Sum-rule bounds on the π polarizability of 2-borylthiophene

2-Borylthiophene, C₄H₅BS, is the planar ring S–C(BH₂)–CH–CH–CH, numbered 1 to 5 in that order, with B6 on C2. The ring atoms lie on a circle in the yz plane, with z pointing from its centre to S1 and numbers increasing from +z towards +y, and outside bonds are radial (120° angles within substituents). It has S1–C2 = 1.74, C2–C3 = 1.41, C3–C4 = 1.41, C4–C5 = 1.39, C5–S1 = 1.71, C2–B6 = 1.52, B–H = 1.19 and C–H = 1.09 Å. Ĥ is the Coulomb Hamiltonian of 6 π electrons (44 more are frozen) in 6 orbitals: π₁² π₂² π₃² of Hartree–Fock (RHF) in cc-pVDZ, and the 3 virtual π combinations closest to the STO-3G space. Its rounded integrals define a finite-basis problem, not the continuum one. Energies are in Eh, with totals counted from E(RHF) = −576.578 Eh. The Fock levels are π₁ −0.526 (31% on S1), π₂ −0.348 (53% on S1), π₃ −0.338 (38% on C2), π₄ 0.134 (40% on B6), π₅ 0.287 (31% on B6) and π₆ 0.378 (30% on C3). Percentages are uncertified weights of orbitals on atoms and, below, of vectors in excitations i → a of the RHF determinant (only the largest are listed).

ψ is the lowest of 175 ¹A′ states (in Cs). An excited state n, at ω above it, has strength s = |⟨n|Y|ψ⟩|², where Y sums the electrons' coordinates. Bound α_yy = 2Σs/ω, and likewise α_zz, in atomic units, from the sums m_k = Σsωᵏ, which are expectation values in ψ, and a sharp floor under ω. Bounds are rounded outwards. Widths are taken from the printed bounds; other table entries, intermediate steps and diagnostics use unrounded values.

Y takes ψ into 174 excited ¹A′ states, as 75% π₃ → π₄, 12% π₂ → π₆ and 4.1% π₂ → π₅. The lowest (53% π₂ → π₄) has ω ≥ Δ = 0.248. Both ψ and Δ come from an untimed diagonalization, and are then verified. The sums are m₀ = 5.19588, m₁ = 1.79915, m₂ = 0.678118 and m₃ = 0.287004. Putting every ω at Δ gives Unsöld's α_yy ≤ 2m₀/Δ = 10.392/0.248 ≈ 42.0. The mean is a₁ = m₁/m₀ = 0.34626, so by convexity α_yy ≥ 10.392/0.34626 ≈ 30.0. With the variance b₁² = m₂/m₀ − a₁² ≈ 0.01061, the worst case is a 2×2 matrix with elements a₁, b₁ and a* that has one level at Δ. That needs a* = 0.248 + 0.01061/(0.34626 − 0.248) ≈ 0.3560, so α_yy ≤ 10.392/(0.34626 − 0.01061/0.3560) ≈ 32.9. From m₃ the true element is a₂ ≈ 0.6004, and 10.392/(0.34626 − 0.01061/0.6004) ≈ 31.62 is a lower bound again. In general the sums through m_2k fix k Lanczos steps, and α_yy = 2m₀/(a₁ − b₁²/(a₂ − b₂²/…)). As the derivatives of 1/ω alternate in sign, this is too low when cut off after a_k (Gauss), and too high when closed by the a* that puts a pole at Δ (Radau):
k | a_k | b_k | a* | α_yy ≥ | ≤ | width/middle
1 | 0.3463 | 0.1030 | 0.3560 | 30.0 | 32.9 | 9.2%
2 | 0.6004 | 0.2849 | 0.5802 | 31.62 | 32.16 | 1.7%
3 | 0.9198 | 0.2952 | 0.5046 | 31.921 | 32.006 | 0.27%
4 | 1.075 | 0.4859 | 0.6617 | 31.955 | 31.976 | 0.066%
5 | 1.162 | 0.5886 | 0.9403 | 31.9648 | 31.9711 | 0.020%

The 5 steps take 0.7 ms. At k = 2, Gauss puts the rounded strengths 4.616 at 0.310 and 0.580 at 0.637, and Radau 2.014 at 0.248, 3.082 at 0.393 and 0.099 at 0.886. The uncertified spectrum's main lines are 0.798 at 0.248 (53% π₂ → π₄), 2.71 at 0.299 (64% π₃ → π₄) and 0.725 at 0.477 (36% π₂ → π₆). Radau's pole at Δ gives 51% of its bound, and the real level 20% of α_yy. The upper side has 34% of the unrounded slack. The oscillator strengths sum to 2m₁ = 3.60, against 6 active electrons.

Z takes ψ into 174 excited ¹A′ states, as 41% π₂ → π₄, 19% π₂ → π₅ and 15% π₃ → π₆. The lowest (53% π₂ → π₄) has ω ≥ Δ = 0.248. Here m₀ = 4.004, so α_zz ≤ 8.007/0.248 ≈ 32.3, and then:
k | a_k | b_k | a* | α_zz ≥ | ≤ | width/middle
1 | 0.4134 | 0.1189 | 0.3335 | 19.3 | 21.6 | 11%
2 | 0.5483 | 0.2649 | 0.5746 | 20.65 | 21.06 | 2.0%
3 | 0.8441 | 0.3503 | 0.7033 | 20.906 | 20.989 | 0.40%
4 | 1.142 | 0.4680 | 0.7471 | 20.951 | 20.971 | 0.095%

By each table's last row, the difference α_yy − α_zz lies in [10.9938, 11.0201], and its sign is settled at k = 1. At a frequency ν < 0.248, 2/ω becomes 1/(ω − ν) + 1/(ω + ν). At k = 5, the ν² coefficient of α_yy lies in [343.7, 345.3], and α_yy(ν) in:
ν | k = 1 | k = 2 | k = 5
0.074 | [31.4, 35.3] | [33.45, 34.32] | [33.978, 33.998]
0.15 | [36.9, 46.9] | [40.8, 44.3] | [42.58, 42.78]
0.22 | [50.3, 117.3] | [62.2, 99.4] | [73.5, 80.9]